Covering a molecule with small reduced density matrices: 5 electrons in 5 orbitals of HC≡C···H···AlH₂ with H1 1.28 Å from C2 and 1.78 Å from Al

The reacting complex HC≡C···H···AlH₂, with H1 1.28 Å from C2 and 1.78 Å from Al, in a straight line. Bond lengths in Å: C2–C3 1.19. We keep 5 electrons in 5 atom-centred combinations of ROHF/def2-SVP orbitals of the doublet, and freeze the other 24. They are 1 = s(H1), 2 = sp(C2→H1), 3 = p(C2), 4 = p(C3), 5 = sp(Al).

H = Σ h_pq E_pq + ½ Σ (pq|rs)(E_pq E_rs − δ_qr E_ps), where E_pq = a_p†a_q + b_p†b_q, and a and b annihilate up and down electrons. Our bounds are for this finite model, defined by these rounded integrals, with h_pq = h_qp, (pq|rs) = (qp|rs) = (rs|pq) and all others zero. All energies are in millihartree.
h11 = −1838, h22 = −2139, h33 = −1858, h44 = −1371, h55 = −1122, h12 = −312, h15 = −261, h25 = 9, h34 = −154
(11|11) = 878, (11|22) = 476, (11|33) = 357, (11|44) = 202, (11|55) = 364, (22|22) = 746, (22|33) = 595, (22|44) = 309, (22|55) = 234, (33|33) = 625, (33|44) = 356, (33|55) = 201, (44|44) = 623, (44|55) = 139, (55|55) = 395
(12|12) = 13, (13|13) = 3, (15|15) = 13, (23|23) = 78, (24|24) = 4, (25|25) = 3, (34|34) = 7
(11|12) = −2, (11|15) = 2, (11|25) = −5, (11|34) = −10, (22|12) = 6, (22|15) = −7, (22|25) = 27, (22|34) = −23, (33|12) = −6, (33|15) = −2, (33|25) = 20, (33|34) = −11, (44|12) = −4, (44|15) = 1, (44|25) = 3, (44|34) = −11, (55|12) = −8, (55|15) = 20, (55|25) = −10, (55|34) = −3
(12|15) = −4, (13|23) = 2, (15|25) = −3, (15|34) = 1, (23|24) = −12, (23|35) = 4, (24|35) = −1, (24|45) = −1, (25|34) = −1

We want to raise a lower bound on the energy E of the lowest doublet by treating small clusters of orbitals exactly. Which clusters should they be, and how much does it matter that they agree where they overlap? The variational 2-RDM (two-electron reduced density matrix) lower bound, or bootstrap, is a semidefinite program. Its unknowns are the one- and two-body moments (expectation values), and it minimizes ⟨H⟩ under conditions that the true state meets. The moments that it finds, the minimizer, need not be those of any state. They can be taken real, and averaged over spin rotations and the changes of orbitals' signs that leave H unchanged. For an open shell, averaging over rotations makes the program smaller but the bound weaker. We start with the sum rules ⟨N⟩ = 5, ⟨E_pq N⟩ = 5⟨E_pq⟩ and ⟨S²⟩ = ¾, and with ⟨O†O⟩ ≥ 0 for every O that removes two electrons (the P condition), adds two (Q) or moves one (G). At each step we try several further conditions, and keep the cheapest that gains at least nine tenths as much as the best.

For orbital 1, say, α1 = a1†a1, β1 = b1†b1, α1′ = 1 − α1, n1 = E11, q1 = n1 − 1, S1 is its spin, and s1 projects on single occupation. A configuration lists the number of electrons in each orbital. The upper bound comes from a trial state, here the lowest doublet eigenvector, at −6094.226. Its main configurations, with their weights rounded down, are 11111 30.5%, 02111 13.7%, 11201 8.1%, 11021 7.3%, 21110 7.0%, 12110 6.5%. Numbers are computed in floating point unless they are called proved. Proved bounds are rounded outwards. Unproved energies and gains can be off by 1 in their last digit, as we round them so that they add up. Working uses the printed numbers, an expectation value given without working uses the unrounded moments, and a 0 may be a small number rounded.

Step 1. P, Q and G give −6101.048, which leaves a gap of 6.822. We show a few of the moments, rounded, in units of 10⁻⁴. We mostly pick ones that differ a lot from the trial state's, or that a test below depends on.
moment | meaning | trial state | minimizer
q3 | excess electrons in p(C2) | −54 | −135
q2q3 | excess electrons in sp(C2→H1) times excess electrons in p(C2) | −272 | −430
S1·S2 | spin correlation of s(H1) and sp(C2→H1) | −2982 | −3032
S1·S5 | spin correlation of s(H1) and sp(Al) | −1407 | −1660
S2·S3 | spin correlation of sp(C2→H1) and p(C2) | 293 | 383
E51 | an electron from s(H1) to sp(Al) | 5465 | 5549
E32² | a pair from sp(C2→H1) to p(C2) | −113 | −276
Against the trial state, the minimizer changes the terms of H that move no electrons by −11.32. Among the others, it saves most on moving an electron from s(H1) to sp(Al) (−4.50).

Erdahl's T1 condition is ⟨O†O + OO†⟩ ≥ 0 for any sum O of products of three annihilators. The three-body terms cancel. T2 is like T1, but for products of a creator followed by two annihilators. The negative eigenvalues of the whole T1 matrix, over spin orbitals, add up to −1336 in those units, with most weight on products of the orbitals 234 (15%), 125 (13%), 345 (9%) and 123 (6%). Those of T2 add up to −4867, led by 3†12 (4%), 1†34 (4%), 3†34 (4%) and 1†12 (3%).

To find the numbered tests, we scan thousands of simple inequalities at the minimizer, and pick a few that it breaks, favouring short ones with a large estimated gain.

(1) An odd number of electrons in s(H1), sp(C2→H1) and sp(Al) leaves a net spin. With Y = q1 + q2 + q5 and T = S1 + S2 + S5, Y + 2Tz is odd, so its square is at least 1, and averaging over rotations gives 3Y² + 4T² ≥ 3.
⟨Y²⟩ = ⟨3 − s1 − s2 − s5 + 2 q1q2 + 2 q1q5 + 2 q2q5⟩ = 30000 − 5910 − 6088 − 7493 + 2(−2735) + 2(−1404) + 2(−1088) = 55
⟨T²⟩ = ⟨¾ s1 + ¾ s2 + ¾ s5 + 2 S1·S2 + 2 S1·S5 + 2 S2·S5⟩ = ¾(5910) + ¾(6088) + ¾(7493) + 2(−3032) + 2(−1660) + 2(1006) ≈ 7246
⟨3Y² + 4T² − 3⟩ = 3(55) + 4(7246) − 30000 = −851, which is impossible. The trial state gives 112.

(2) This tests the spins and occupations of sp(C2→H1), p(C2) and p(C3) with the T1 operators u = b2a3a4 and v = a2b3a4, writing (u,v) for ⟨u†v + vu†⟩.
(u,u) = ⟨β2α3α4 + β2′α3′α4′⟩ = ⟨¼ + ¼ q2q3 + ¼ q2q4 + ¼ q3q4 − ⅓ S2·S3 − ⅓ S2·S4 + ⅓ S3·S4⟩ = 2500 + ¼(−430) + ¼(342) + ¼(−3329) − ⅓(383) − ⅓(−329) + ⅓(−4961) ≈ −25.9, which is already impossible
(v,v) = ⟨α2β3α4 + α2′β3′α4′⟩ = ⟨¼ + ¼ q2q3 + ¼ q2q4 + ¼ q3q4 − ⅓ S2·S3 + ⅓ S2·S4 − ⅓ S3·S4⟩ = 2500 + ¼(−430) + ¼(342) + ¼(−3329) − ⅓(383) + ⅓(−329) − ⅓(−4961) ≈ 3062
(u,v) = ⟨−a2†b3†b2a3⟩ = ⟨⅔ S2·S3⟩ = ⅔(383) ≈ 255
For O = 11u − v, (O,O) = 121(−25.9) + 3062 − 22(255) ≈ −5682, which is impossible. The trial state gives 1655.

We can ask that a few orbitals have a positive reduced density matrix, with only the electron numbers and spins that the other orbitals can complete. Its higher moments are new unknowns, shared with any other condition on those orbitals.
A condition's cost is its number of Lagrange multipliers: one for an equation or inequality, and r(r + 1)/2 for each spin block with r rows, which makes 1000 for P, Q and G. Its least eigenvalue is that of its matrix at the current minimizer, in the moments' units, with a row for each distinct product of operators. Its gain is the rise in the bound when we add it and solve again. A density matrix has a row for each allowed state. Higher moments are chosen to make the least eigenvalue as large as possible, even where kept conditions share them.
We rank the small sets of orbitals by an estimate of their gain, and try the leading ones and a few others.
condition | cost | least eigenvalue | gain
density matrix of {1,2,5} | 103 | −4.5 | 1.693
density matrix of {1,3,4} | 103 | −1.0 | 0.219
density matrix of {2,3,4} | 103 | −7.3 | 2.234
density matrix of {3,4,5} | 103 | −4.0 | 0.398
We keep the density matrix of {2,3,4}, and the gap falls to 4.588.

T2′ extends T2 by letting each of its two squares add its own single annihilators, on any of the same orbitals, to O. Braces limit O to some orbitals. Doublet or quartet limits O to that spin. Three-positivity is ⟨O†O⟩ ≥ 0 for every O with terms of degree one and three, with the three-body moments as new unknowns.
How much of that density matrix was needed? Each of these follows from it, and is tried in its place.
condition | cost | least eigenvalue | gain | part of its gain
T1 on {2,3,4} | 37 | −71 | 0.981 | 44%
quartet T2 on {2,3,4} | 45 | −28 | 0.454 | 20%
density matrices of {2,3}, {2,4} and {3,4} | 45 | −2.0 | 0.075 | 3%
T2′ on {2,3,4} | 606 | −78 | 1.246 | 56%
T1 on {2,3,4} plus T2′ on {2,3,4} | 643 | – | 1.322 | 59%
three-positivity on {2,3,4} | 1094 | −77 | 1.809 | 81%

Step 2.
moment | meaning | trial state | minimizer
q3q5 | excess electrons in p(C2) times excess electrons in sp(Al) | 180 | 260
q4q5 | excess electrons in p(C3) times excess electrons in sp(Al) | −183 | −295
S1·S5 | spin correlation of s(H1) and sp(Al) | −1407 | −1623
S4·S5 | spin correlation of p(C3) and sp(Al) | −151 | −78
E51 | an electron from s(H1) to sp(Al) | 5465 | 5528

(3) An odd number of electrons in p(C2), p(C3) and sp(Al) leaves a net spin. With Y = q3 + q4 + q5 and T = S3 + S4 − S5, Y + 2Tz is odd, so 3Y² + 4T² ≥ 3.
⟨Y²⟩ = ⟨3 − s3 − s4 − s5 + 2 q3q4 + 2 q3q5 + 2 q4q5⟩ = 30000 − 6595 − 6599 − 7471 + 2(−3382) + 2(260) + 2(−295) = 2501
⟨T²⟩ = ⟨¾ s3 + ¾ s4 + ¾ s5 + 2 S3·S4 − 2 S3·S5 − 2 S4·S5⟩ = ¾(6595) + ¾(6599) + ¾(7471) + 2(−4894) − 2(162) − 2(−78) ≈ 5543
⟨3Y² + 4T² − 3⟩ = 3(2501) + 4(5543) − 30000 = −325, which is impossible. The trial state gives 303.

(4) This tests the spins and occupations of p(C2), p(C3) and sp(Al) with the T2 operators u = a5†a3a4, v = b5†a3b4 and w = b5†b3a4.
(u,u) = ⟨α3α4α5′ + α3′α4′α5⟩ = ⟨¼ + ¼ q3q4 − ¼ q3q5 − ¼ q4q5 + ⅓ S3·S4 − ⅓ S3·S5 − ⅓ S4·S5⟩ = 4
(v,v) = ⟨α3β4β5′ + α3′β4′β5⟩ = ⟨¼ + ¼ q3q4 − ¼ q3q5 − ¼ q4q5 − ⅓ S3·S4 + ⅓ S3·S5 − ⅓ S4·S5⟩ = 3374
(w,w) = ⟨β3α4β5′ + β3′α4′β5⟩ = ⟨¼ + ¼ q3q4 − ¼ q3q5 − ¼ q4q5 − ⅓ S3·S4 − ⅓ S3·S5 + ⅓ S4·S5⟩ = 3215
(u,v) = ⟨a4†b5†b4a5⟩ = ⟨−⅔ S4·S5⟩ = 52
(u,w) = ⟨a3†b5†b3a5⟩ = ⟨−⅔ S3·S5⟩ = −108
(v,w) = ⟨−a3†b4†b3a4⟩ = ⟨⅔ S3·S4⟩ = −3263
For O = 2u + v + w, (O,O) = 4(4) + 3374 + 3215 + 4(52) + 4(−108) + 2(−3263) = −145, which is impossible. The trial state gives 81.

An independent density matrix keeps its higher moments to itself, which matters only if it has two or more orbitals in common with another.
condition | cost | least eigenvalue | gain if independent | gain
density matrix of {1,2,3} | 103 | −0.63 | 0.126 | 0.139
density matrix of {1,2,5} | 103 | −4.4 | – | 1.297
density matrix of {3,4,5} | 103 | −4.6 | 0.138 | 0.179
We keep the density matrix of {1,2,5}, and the gap falls to 3.291.

Step 3.
moment | meaning | trial state | minimizer
S2·S3 | spin correlation of sp(C2→H1) and p(C2) | 293 | 434
S2·S4 | spin correlation of sp(C2→H1) and p(C3) | −327 | −508
S4·S5 | spin correlation of p(C3) and sp(Al) | −151 | −46
E51 | an electron from s(H1) to sp(Al) | 5465 | 5519
E32² | a pair from sp(C2→H1) to p(C2) | −113 | −174

The negative eigenvalues of T1 add up to −677, led by 123 (9%), 124 (9%), 234 (9%) and 245 (8%). Those of T2 add up to −2363, led by 2†12 (4%), 3†12 (3%), 1†14 (3%) and 5†24 (3%).

condition | cost | least eigenvalue | gain if independent | gain
density matrix of {1,2,3} | 103 | −0.45 | 0.280 | 0.460
density matrix of {1,2,4} | 103 | −0.40 | 0.210 | 0.439
density matrix of {1,3,4} | 103 | 0.25 | 0.000 | 0.005
density matrix of {1,3,5} | 103 | −0.45 | 0.086 | 0.094
density matrix of {3,4,5} | 103 | −0.97 | 0.013 | 0.016
The last addition has raised the gain of the density matrix of {1,2,3} from 0.139 to 0.460. We keep the density matrix of {1,2,3}, and the gap falls to 2.831.

In one more step we solve with 4 conditions, but the one that we would keep narrows the gap by only 3%. We stop without it.

These three additions cost 309. Leaving out each addition in turn would lose 1.778, 1.618 and 0.460. For comparison, P, Q and G would leave 2.581 with the density matrices of all triples at a cost of 1030, or 1.460 with all of T1 at a cost of 875, or 0.145 with all of T2′ at a cost of 10455.

For the member of the multiplet with Sz = S, which S₊ annihilates, instead of the average over rotations, P, Q and G alone would cost 2795 and leave an energy gap of 2.543.

For the conditions that we kept, the Lagrange multipliers write H as a constant plus terms with nonnegative expectation values (a sum-of-squares certificate, too long to print). Rounding them and the trial state, checking in exact arithmetic and rounding the result outwards proves −6097.057 ≤ E ≤ −6094.225.
Evaluating the certificate in the trial state shows where the remaining gap is, rounded so as to add up: 0.057 in P, 0.092 in Q, 1.545 in G, 0.428 in the density matrix of {2,3,4}, 0.545 in the density matrix of {1,2,5} and 0.164 in the density matrix of {1,2,3}.